Three electrons on a ring with a barrier

Three electrons (ħ = m = 1) move in the continuum on a ring of circumference 10, with −5 ≤ x ≤ 5, in the potential v(x) = 0.5χ[−0.5, 0.5], where χ is 1 on its interval and 0 elsewhere. They have the softened Coulomb repulsion w(r) = 2/√(r² + 0.0625) along the chord r = (10/π)|sin(πΔx/10)|. E is the lowest doublet without flux. What does a flux Φ of half a quantum do?

Bounds, including those on w and one-electron levels, are rounded outwards (lower ones down, upper ones up). Gaps come from the printed numbers.

The lowest one-electron levels are:
Φ | orbital | free wavenumber | energy to first order in v | certified at least
0 | 1 | 0 | 0 + 0.050 | 0.028
0 | 2, 3 | ±(1/5)π | 0.197 + 0.050 ± 0.047 | 0.200, 0.286
0 | 4, 5 | ±(2/5)π | 0.790 + 0.050 ± 0.038 | 0.800, 0.884
½ | 1, 2 | ±(1/10)π | 0.049 + 0.050 ± 0.049 | 0.050, 0.119
½ | 3, 4 | ±(3/10)π | 0.444 + 0.050 ± 0.043 | 0.450, 0.539
Dropping w gives E ≥ 2 × 0.028 + 0.200 = 0.256, and w ≥ w(10/π) ≥ 0.626 for each of three pairs raises that to 2.134.

A preliminary trial state gives E ≤ 3.08. Bazley's inequality w ≥ P[P(w + c)⁻¹P]⁻¹P − c holds for any projection P and shift c > 0. If P keeps the orbital products with energy under the cutoff 3.08 + 3c, all others stay at or above 3.08, and a finite matrix gives the bound. Projected singly, the pairs in the orbitals (1,1,2), even or odd under exchange, would trade means for harmonic means:
pair | number | ⟨w⟩ | 1/⟨1/(w + 0.7)⟩ − 0.7
(1,1) even | 1 | 1.712 | 1.160
(1,2) odd | 1.5 | 1.594 − 0.804 ≈ 0.790 | 0.753
(1,2) even | 0.5 | 1.594 + 0.804 ≈ 2.398 | 1.636
First order is about 0.256 + 1.712 + 1.5 × 0.790 + 0.5 × 2.398 ≈ 4.352. The cutoff 5.18 keeps 170 doublets and gives 3.072. The best trial state's main configurations in the first eight orbitals have these uncertified weights.
orbitals | energy | in that matrix's lowest state | in the best trial state
(1,1,2) | 2 × 0.028 + 0.200 = 0.256 | 0.5034 | 0.4999
(2,3,3) | 0.200 + 2 × 0.286 = 0.772 | 0.1810 | 0.1810
(1,2,3) | 0.028 + 0.200 + 0.286 = 0.514 | 0.0796 | 0.0795
(1,2,5) | 0.028 + 0.200 + 0.884 = 1.112 | 0.0783 | 0.0789
(1,3,4) | 0.028 + 0.286 + 0.800 = 1.114 | 0.0774 | 0.0780
(1,1,4) | 2 × 0.028 + 0.800 = 0.856 | 0.0244 | 0.0246
(2,3,5) | 0.200 + 0.286 + 0.884 = 1.370 | 0.0111 | 0.0114
all others | – | 0.0448 | 0.0467

Rayleigh–Ritz gives upper bounds, and gaps are relative to w's effect, 2.82.
c | cutoff | states | lower | upper | gap | time
0.7 | 5.18 | 170 | 3.0722 | 3.0748 | 0.092% | 70 ms
2 | 9.08 | 430 | 3.07326 | 3.07425 | 0.035% | 0.16 s
5 | 18.08 | 1232 | 3.07375 | 3.07401 | 0.0092% | 1.1 s
So 3.07375 ≤ E ≤ 3.07401. The trial state has ⟨Σw⟩ ≈ 2.46 and largest natural occupations 1.328, 0.918, 0.567, 0.102.

The same method encloses the other states.
state | bound without w | main orbitals and weight | lower | upper | minus E
lowest quartet at Φ = 0 | 0.514 | (1,2,3), 94% | 3.029507 | 3.029563 | [−0.044503, −0.044187]
lowest doublet at Φ = ½ | 0.219 | (1,1,2), 50% | 3.03277 | 3.03304 | [−0.04124, −0.04071]
lowest quartet at Φ = ½ | 0.619 | (1,2,3), 94% | 3.124396 | 3.124447 | [0.050386, 0.050697]
The flux raises the ground state by between 0.003207 and 0.003533. The ground state is a quartet at Φ = 0 and a doublet at Φ = ½.

Other repulsions give:
w | ground state at Φ = 0 | at Φ = ½ | shift
0.2/√(r² + 0.0625) | doublet [0.63391, 0.63491] | doublet [0.59718, 0.59818] | [−0.03773, −0.03573]
0.5/√(r² + 0.0625) | doublet [1.1132, 1.1155] | doublet [1.0752, 1.0774] | [−0.0403, −0.0358]
1/√(r² + 0.0625) | quartet [1.79523, 1.79550] | doublet [1.7671, 1.7687] | [−0.02840, −0.02653]
3/√(r² + 0.0625) | quartet [4.23756, 4.23778] | doublet [4.24798, 4.24839] | [0.01020, 0.01083]